An organic radical with 13 nuclei, in a field

An electron spin 1/2 has H = 700 Sᶻ + Σ A S·I (model values, MHz) with 6 × ²H (I = 1, A = 40), 2 × ¹H (I = 1/2, A = −5), 1 × ¹⁹F (I = 1/2, A = −24), 3 × ¹⁹F (I = 1/2, A = −30) and 1 × ¹⁴N (I = 1, A = −60). Bound the lowest energy E at M = Sᶻ + Σ Iᶻ = −15/2, −1/2 and 15/2.

Bounds are rounded outwards (lower ones down, upper ones up), and the pieces' minima and the coefficients in Hψ/ψ are rounded down. Gains and percentages come from the printed bounds.

A star of bonds has no sign problem, so by Perron–Frobenius each group's total spin K is maximal in the lowest state, K = (6, 1, 1/2, 3/2, 1). Give each a piece A S·K + βSᶻ − μm, with m = Sᶻ + Kᶻ. These sum to H − μM if Σβ = 700 + 4μ, and then E ≥ μM + the sum of their minima. Their lower Breit–Rabi levels are −A/4 − μm − ½√(A²(K+½)² + 2Aβm + β²), or AK/2 ± β/2 − μm in the stretched states m = ±(K+½). With μ = 0, β = (700, 0, 0, 0, 0) gives E ≥ −475.189 − 2.500 − 6.000 − 22.500 − 30.000 = −536.189 at every M.

Barta's bound is E ≥ min Hψ/ψ for any ψ > 0, with the off-diagonal elements made negative. View a group as 2K qubits with n up, and take ψ = Π zⁿ. To the diagonal energy, flip-flops add −Σ|A|z(2K − n)/2 with the electron up, and −Σ|A|n/(2z) with it down.

M = −15/2. The basis state Sᶻ = −1/2, Kᶻ = (−3, −1, −1/2, −3/2, −1) gives E ≤ −(700 − 40×3 + 5×1 + 24×1/2 + 30×3/2 + 60×1)/2 = −351. With μ = −24 the minima are:
  A = 40, β = 766.9, at m = −9/2: −10 − 108 − ½√(260² − 276084 + 766.9²) ≥ −426.080
  A = −5, β = −28.5, at m = −3/2 (stretched): −2.5 + 14.25 − 36 ≥ −24.250
  A = −24, β = −32, at m = −1 (stretched): −6 + 16 − 24 ≥ −14.000
  A = −30, β = −51.7, at m = −1: 7.5 − 24 − ½√(60² − 3102 + 51.7²) ≥ −44.656
  A = −60, β = −50.7, at m = −1/2: 15 − 12 − ½√(90² − 3042 + 50.7²) ≥ −40.671
So E ≥ −426.080 − 24.250 − 14.000 − 44.656 − 40.671 + 180 = −369.657. With z = (2.445, 0.08149, 0.2987, 0.3474, 0.6737), Hψ/ψ is at least:
  electron up, Σn = 2: −355.847 + 68.9n₁ − 2.297n₂ − 8.416n₃ − 9.789n₄ − 9.789n₅, least at (0, 0, 0, 2, 0): −375.425
  electron down, Σn = 3: −291 − 28.18n₁ − 28.179n₂ − 28.175n₃ − 28.178n₄ − 14.531n₅, least at (3, 0, 0, 0, 0): −375.54
So E ≥ −375.54 by Barta. Diagonalizing 42 states certifies [−369.5816, −369.5815], with ⟨Kᶻ⟩ ≈ (−3.06, −1.00, −0.50, −1.49, −0.98).

M = −1/2. The basis state Sᶻ = −1/2, Kᶻ = (4, −1, −1/2, −3/2, −1) gives E ≤ −(700 + 40×4 + 5×1 + 24×1/2 + 30×3/2 + 60×1)/2 = −491. With μ = −16.7 the minima are:
  A = 40, β = 756.5, at m = 5/2: −10 + 41.75 − ½√(260² + 151300 + 756.5²) ≥ −412.995
  A = −5, β = −21, at m = −3/2 (stretched): −2.5 + 10.5 − 25.05 ≥ −17.050
  A = −24, β = −23.7, at m = 0: 6 − ½√(24² + 23.7²) ≥ −10.865
  A = −30, β = −40.4, at m = −2 (stretched): −22.5 + 20.2 − 33.4 ≥ −35.700
  A = −60, β = −38.2, at m = −1/2: 15 − 8.35 − ½√(90² − 2292 + 38.2²) ≥ −35.975
So E ≥ −412.995 − 17.050 − 10.865 − 35.700 − 35.975 + 8.35 = −504.235. With z = (3.36, 1, 1, 1, 1), Hψ/ψ is at least:
  electron up, Σn = 9: −637.4 + 87.2n₁, least at (1, 2, 1, 3, 2): −550.2
  electron down, Σn = 10: −291 − 25.953n₁, least at (10, 0, 0, 0, 0): −550.53
So E ≥ −550.53 by Barta. Diagonalizing 144 states certifies [−504.1878, −504.1877], with ⟨Kᶻ⟩ ≈ (3.96, −1.00, −0.50, −1.49, −0.99).

M = 15/2. The basis state Sᶻ = −1/2, Kᶻ = (6, 1, 1/2, 3/2, −1) gives E ≤ −(700 + 40×6 − 5×1 − 24×1/2 − 30×3/2 + 60×1)/2 = −469. With μ = 16 the minima are:
  A = 40, β = 322, at m = 11/2: −10 − 88 − ½√(260² + 141680 + 322²) ≥ −377.716
  A = −5, β = 30, at m = 1/2: 1.25 − 8 − ½√(7.5² − 150 + 30²) ≥ −20.948
  A = −24, β = 94, at m = 0: 6 − ½√(24² + 94²) ≥ −42.508
  A = −30, β = 233, at m = 1: 7.5 − 16 − ½√(60² − 13980 + 233²) ≥ −113.273
  A = −60, β = 85, at m = −3/2 (stretched): −30 − 42.5 + 24 ≥ −48.500
So E ≥ −377.716 − 20.948 − 42.508 − 113.273 − 48.500 + 120 = −482.945. With z = (13.96, 120.7, 25.94, 20.95, 1.909), Hψ/ψ is at least:
  electron up, Σn = 17: −5031.47 + 299.2n₁ + 299.25n₂ + 299.28n₃ + 299.25n₄ + 27.27n₅, least at (12, 2, 0, 1, 2): −488.78
  electron down, Σn = 18: −291 − 21.433n₁ + 2.479n₂ + 11.537n₃ + 14.284n₄ + 14.284n₅, least at (12, 2, 1, 3, 0): −488.849
So E ≥ −488.849 by Barta. Diagonalizing 42 states certifies [−475.4522, −475.4521], with ⟨Kᶻ⟩ ≈ (5.99, 1.00, 0.50, 1.49, −0.98).

Each bound's distance from the upper end of E's enclosure, relative to that end's gain below the basis state. The last two bounds optimize a log ψ that is quadratic in the n's:
M | gain | pieces | Barta | quadratic, lower | quadratic, upper
−15/2 | 18.5815 | 0.41% | 32% | −369.5816 (<0.01%) | −369.5815 (<0.01%)
−1/2 | 13.1877 | 0.36% | 351% | −504.1882 (<0.01%) | −504.1877 (<0.01%)
15/2 | 6.4521 | 116% | 208% | −475.468 (0.25%) | −475.4512 (0.014%)